Exactly solvable pieces for the spin-5/2 Heisenberg model on the bond-decorated triakis triangular lattice, J = (1, 3/4, 3/4)

Spins 5/2 sit on the infinite triakis triangular lattice with an extra site on every bond. Its 2D cell has twelve sites (A, B1, B2, C1 to C3, D1 to D6), and C1(0,−1) is C1 shifted by (0,−1) cells. Each cell's 18 bonds form three symmetry classes:
class 1, J₁ = 1: A–C1, A–C1(0,−1), A–C2, A–C2(1,0), A–C3, A–C3(−1,1) (making a connected net)
class 2, J₂ = 3/4: A–D1, A–D2, A–D3, A–D4, A–D5, A–D6(−1,0) (making six-arm stars)
class 3, J₃ = 3/4: B1–D1, B1–D2(0,1), B1–D6, B2–D3, B2–D4(0,−1), B2–D5(−1,0) (making three-arm stars)
H = Σ J Sᵢ·Sⱼ counts each bond once, with ħ = 1. Bound the ground-state energy per site, e.

Decimal bounds are rounded outwards (lower ones down, upper ones up). Gaps and percentages come from the printed numbers.

Let cₖ be the mean of ⟨S·S⟩ over class k. The classes have 1/2, 1/2 and 1/2 bonds per site, so e = (1/2)c₁ + (3/8)c₂ + (3/8)c₃. An operator inequality on a small piece, averaged over its symmetry copies, constrains c₁, c₂ and c₃ in any state. Minimizing e under such constraints gives a lower bound. A piece's sites are numbered as listed, and a sum of spins shares its letter with its quantum number.

Single bonds allow −35/4 ≤ c₁, c₂, c₃ ≤ 25/4, so e ≥ −175/16, with the optimum c = (−35/4, −35/4, −35/4).

Stars.
(a) On the three-arm star {B1, D1, D6, D2(0,1)}, K = S₂+S₃+S₄ and T = S₁+K give S₁·K = (1/2)T(T+1) − (1/2)K(K+1) − 35/8, with minimum −85/4 at (K, T) = (15/2, 5) (next −75/4 at (13/2, 4), then −65/4 at (11/2, 3)). Its three bonds of class 3 give 3c₃ ≥ −85/4, which the last optimum's −105/4 violates.
(b) On the six-arm star {A, C1, C2, C3, C1(0,−1), C2(1,0), C3(−1,1)}, K = S₂+…+S₇ and T = S₁+K give S₁·K = (1/2)T(T+1) − (1/2)K(K+1) − 35/8, with minimum −40 at (K, T) = (15, 25/2) (next −75/2 at (14, 23/2), then −35 at (13, 21/2)). Its six bonds of class 1 give 6c₁ ≥ −40, which the last optimum's −105/2 violates.
(c) On the twelve-arm star {A, C1, C2, C3, D1, D2, D3, D4, D5, C1(0,−1), C2(1,0), D6(−1,0), C3(−1,1)}, K = S₂+…+S₁₃ and T = S₁+K give S₁·K = (1/2)T(T+1) − (1/2)K(K+1) − 35/8, with minimum −155/2 at (K, T) = (30, 55/2) (next −75 at (29, 53/2), then −145/2 at (28, 51/2)). Its six class-1 and six class-2 bonds give 6c₁ + 6c₂ ≥ −155/2, which the last optimum's −105 violates.
By (a), (b) and (c), e = (1/8)(3c₃) + (1/48)(6c₁) + (1/16)(6c₁ + 6c₂) ≥ −85/32 − 5/6 − 155/32 = −25/3, now at c = (−20/3, −25/4, −85/12).

Trial states give upper bounds.
Put C1, C2, C3, D1, D2, D3, D4, D5 and D6 down and A, B1 and B2 up in every cell. Then 6 of 6, 6 of 6 and 6 of 6 bonds are antiparallel, so c = (−25/4, −25/4, −25/4) and e ≤ −125/16 = −7.8125.
On each antiparallel bond, with i up and j down, now apply exp(−2iθ SˣᵢSʸⱼ), and write s = sin θ, u = cos θ. These gates commute, and a partner of spin S shortens a site's mean spin by u^(2S). Summing 2S over a site's partners gives m = 60 (A), 15 (B1, B2) and 10 (C1, C2, C3, D1, D2, D3, D4, D5, D6). With g = uᵐ⁻¹, a gated bond's ⟨S·S⟩ is multiplied by gᵢgⱼ + s(gᵢ + gⱼ):
  c₁ = −(25/4)u⁶⁸ − (25/4)su⁹ − (25/4)su⁵⁹
  c₂ = −(25/4)u⁶⁸ − (25/4)su⁹ − (25/4)su⁵⁹
  c₃ = −(25/4)u²³ − (25/4)su⁹ − (25/4)su¹⁴
At s = 0.04, c ≈ (−6.4055, −6.4055, −6.6314) and e ≤ −8.0915.

Each row keeps the pieces above it, except in the last column. Gaps run from the exact fractions above to the −8.0915 of the gated state, relative to its magnitude.
pieces added | inequalities kept for these pieces (the strongest for each left side) | e ≥ | gap | e ≥ from these and single bonds
single bonds | 6 | −10.9375 | 35% | −10.9375
stars | 9 | −8.3334 | 3.0% | −8.3334
Of the inequalities kept in all rows together, six aren't printed above, as no bound in the table needs them.

So −8.3334 ≤ e ≤ −8.0915. The gated state leaves slack 1.3558 in (a), 1.5670 in (b) and 0.6340 in (c). Multiplied by 1/8, 1/48 and 1/16, that is 70.1%, 13.5% and 16.4% of the gap of 0.2419. With e ≤ −8.0915, the inequalities above force −6.667 ≤ c₁ ≤ −4.732; −8.185 ≤ c₂ ≤ −5.605; −7.084 ≤ c₃ ≤ −6.438. Separable pairs have c₃ ≥ −25/4, so there are entangled bonds in class 3.